Two qubits, and two modes with longitudinal and transverse coupling

With Pauli matrices X, Y, Z and untruncated oscillators a and b, in units of a's quantum,
H = 0.25(Z₁ + Z₂) + a†a + 0.5b†b + 0.4Z₁(a + a†) + 0.3(X₁ + X₂)(b + b†).
Bound the ground energy E from below, by sums of squares and by constraints on the ground state's moments.

Bounds are rounded outwards (lower ones down, upper ones up). Gaps and percentages come from the printed numbers, unless stated otherwise.

H is real and commutes with Z₁Z₂(−1)^(b†b). A Ritz state with up to 12 quanta gives E ≤ −0.94157238, which is S ≈ 0.442 below the uncoupled level at −0.500. Dropping the squares A†A with A = 0.4Z₁ + a and 0.5A†A with A = 0.6(X₁ + X₂) + b leaves −0.52 + 0.25(Z₁ + Z₂) − 0.36X₁X₂, so E ≥ −1.1362, a gap of 0.44 S.

Any other squares A†A may be dropped too, if what remains acts on the qubits alone. Letting A combine a, a†, b, b† and qubit operators of the same symmetry gives −1.0057, closing 67% of that gap. Further terms in A, the best pair first, with the runners-up in brackets:
iY₁b and iY₁b†: −0.9775, 82% closed (in their place, the pair with iY₁a would reach about −0.9775 and that with X₁X₂b −0.9878).
Z₁X₂b and Z₁X₂b†: −0.9562, 92% closed (in their place, the pair with X₁Z₂b would reach about −0.9651 and that with X₁b −0.9653).
Z₁a and Z₁a†: −0.9491, 96% closed (in their place, the pair with Z₂a would reach about −0.9504 and that with X₁Z₂b −0.9514).
iY₂b and iY₂b†: −0.9464, 98% closed (in their place, the pair with X₁Z₂b would reach about −0.9477 and that with iX₁Y₂a −0.9480).
X₁Z₂b and X₁Z₂b†: −0.9451, 98% closed (in their place, the pair with X₁X₂a would reach about −0.9453 and that with Z₂a −0.9460).

Pruned and rounded, such a certificate is H = R + Σ Qᵢⱼvᵢ†vⱼ, with Q positive semidefinite and given by its lower triangle:
v = (Z₁, X₁X₂, iY₁X₂, Z₁Z₂, a, a†, iY₁b, iY₁b†, Z₁X₂b, Z₁X₂b†),
Q = [0.427; −0.005, 0.078; 0.05, −0.125, 0.267; 0.125, 0, 0.004, 0.072; 0.374, −0.03, −0.025, 0.001, 0.978; 0.026, 0.03, −0.025, −0.001, 0, 0.022; 0.204, −0.036, 0.189, 0.039, 0.01, 0.039, 0.322; −0.064, 0.036, −0.077, −0.039, 0.039, 0.01, −0.066, 0.044; 0.094, −0.047, 0.08, 0.051, 0.019, −0.019, 0.05, −0.05, 0.067; 0.094, −0.047, 0.08, 0.051, 0.019, −0.019, 0.05, −0.05, 0.066, 0.067].
Expanding reproduces H's terms with oscillators, for example:
Z₁a: 0.374 + 0.026 = 0.4
X₁b: 0.204 − 0.064 + 0.08 + 0.08 = 0.3
X₂b: 0.094 + 0.094 + 0.189 − 0.077 = 0.3
a†a: 0.978 + 0.022 = 1
b†b: 0.322 + 0.044 + 0.067 + 0.067 = 0.5
iY₁b: 0.047 − 0.047 = 0
iY₂b: 0.051 − 0.051 = 0
X₁X₂a: −0.03 + 0.03 = 0
iY₁X₂a: 0.025 − 0.025 = 0
Z₁Z₂a: 0.001 − 0.001 = 0
What remains is R = −0.977, so E ≥ −0.977. This short version closes 82% of the first gap.

Allowing every A that is linear in the oscillators is the same as minimizing ⟨H⟩ over moments of degree 2 with all ⟨A†A⟩ ≥ 0, and gives −0.9435. An eigenstate also has ⟨[H, O]⟩ = 0, which that optimum violates. Of the most violated cases, these four gain most, with shares from unrounded bounds:
[H, Z₁a] = −0.4 − Z₁a − 0.6i(Y₁ab + Y₁b†a) has the mean 0.010. Imposed alone, it closes 3.3% of what is left.
[H, X₂b] = −0.3 − 0.3X₁X₂ − 0.5X₂b + 0.5iY₂b has the mean 0.0054. Imposed alone, it closes 2.7% of what is left.
[H, Z₁X₂b] = −0.3Z₁ − 0.3iY₁X₂ − 0.5Z₁X₂b + 0.5iZ₁Y₂b − 0.6i(Y₁X₂b² + Y₁X₂b†b) has the mean −0.0070. Imposed alone, it closes 1.7% of what is left.
[H, X₁Z₂b] = −0.3Z₂ − 0.3iX₁Y₂ − 0.5X₁Z₂b + 0.5iY₁Z₂b + 0.8i(Y₁Z₂ab + Y₁Z₂a†b) − 0.6i(X₁Y₂b² + X₁Y₂b†b) has the mean −0.0076. Imposed alone, it closes 1.4% of what is left.
A ground state has ⟨O†[H, O]⟩ ≥ 0 as well, since O cannot lower its energy. The cases that limit the fourth moments are
O = a²: ⟨0.8Z₁a†²a + 2a†²a²⟩ ≤ 0.
O = ab: ⟨0.3(X₁a†b†a + X₂a†b†a) + 0.4Z₁a†b†b + 1.5a†b†ab⟩ ≤ 0.
O = b²: ⟨0.6(X₁b†²b + X₂b†²b) + b†²b²⟩ ≤ 0.

In the table O runs over the products whose commutator fits the degree, and ⟨Oᵢ†[H, Oⱼ]⟩ is a positive matrix.
constraints | moments | lower bound | gap/S | time
degree 2: squares | 65 | −0.9435 | 0.0044 | 10 ms
and [H, O] | 65 | −0.9427 | 0.0026 | 20 ms
and O†[H, O] | 65 | −0.9427 | 0.0026 | 30 ms
degree 4: squares alone | 291 | −0.9435 | 0.0044 | 0.2 s
and O†[H, O] for O = a², ab, b² | 291 | −0.941648 | 1.7e-4 | 0.2 s
and [H, O] | 291 | −0.941595 | 5.1e-5 | 0.2 s
and O†[H, O] | 291 | −0.94157241 | 6.8e-8 | 0.7 s
Squares of degree 4 alone gain nothing, as their quartic terms cannot cancel. The solver's residuals are bounded with the ground state's ‖aᵏψ‖ ≤ 0.4ᵏ and ‖bᵏψ‖ ≤ 1.2ᵏ, which follow from taking those powers for O. Maximizing ⟨H⟩ under the last row's constraints gives E ≤ −0.941561 with no trial state.

With ⟨H⟩ held below the Ritz bound, the sixth row encloses these moments of the equal mixture of ground states:
moment | first row's optimum (uncertified) | proved
⟨Z₁⟩ | −0.597 | [−0.6053, −0.6044]
⟨Z₂⟩ | −0.543 | [−0.5456, −0.5445]
⟨Z₁a⟩ | −0.267 | [−0.2642, −0.2639]
⟨X₁b⟩ | −0.744 | [−0.738, −0.736]
⟨X₂b⟩ | −0.820 | [−0.811, −0.809]
⟨a²⟩ | 0.107 | [0.1055, 0.1057]
⟨a†a⟩ | 0.084 | [0.0826, 0.0828]
⟨b†b⟩ | 0.820 | [0.804, 0.806]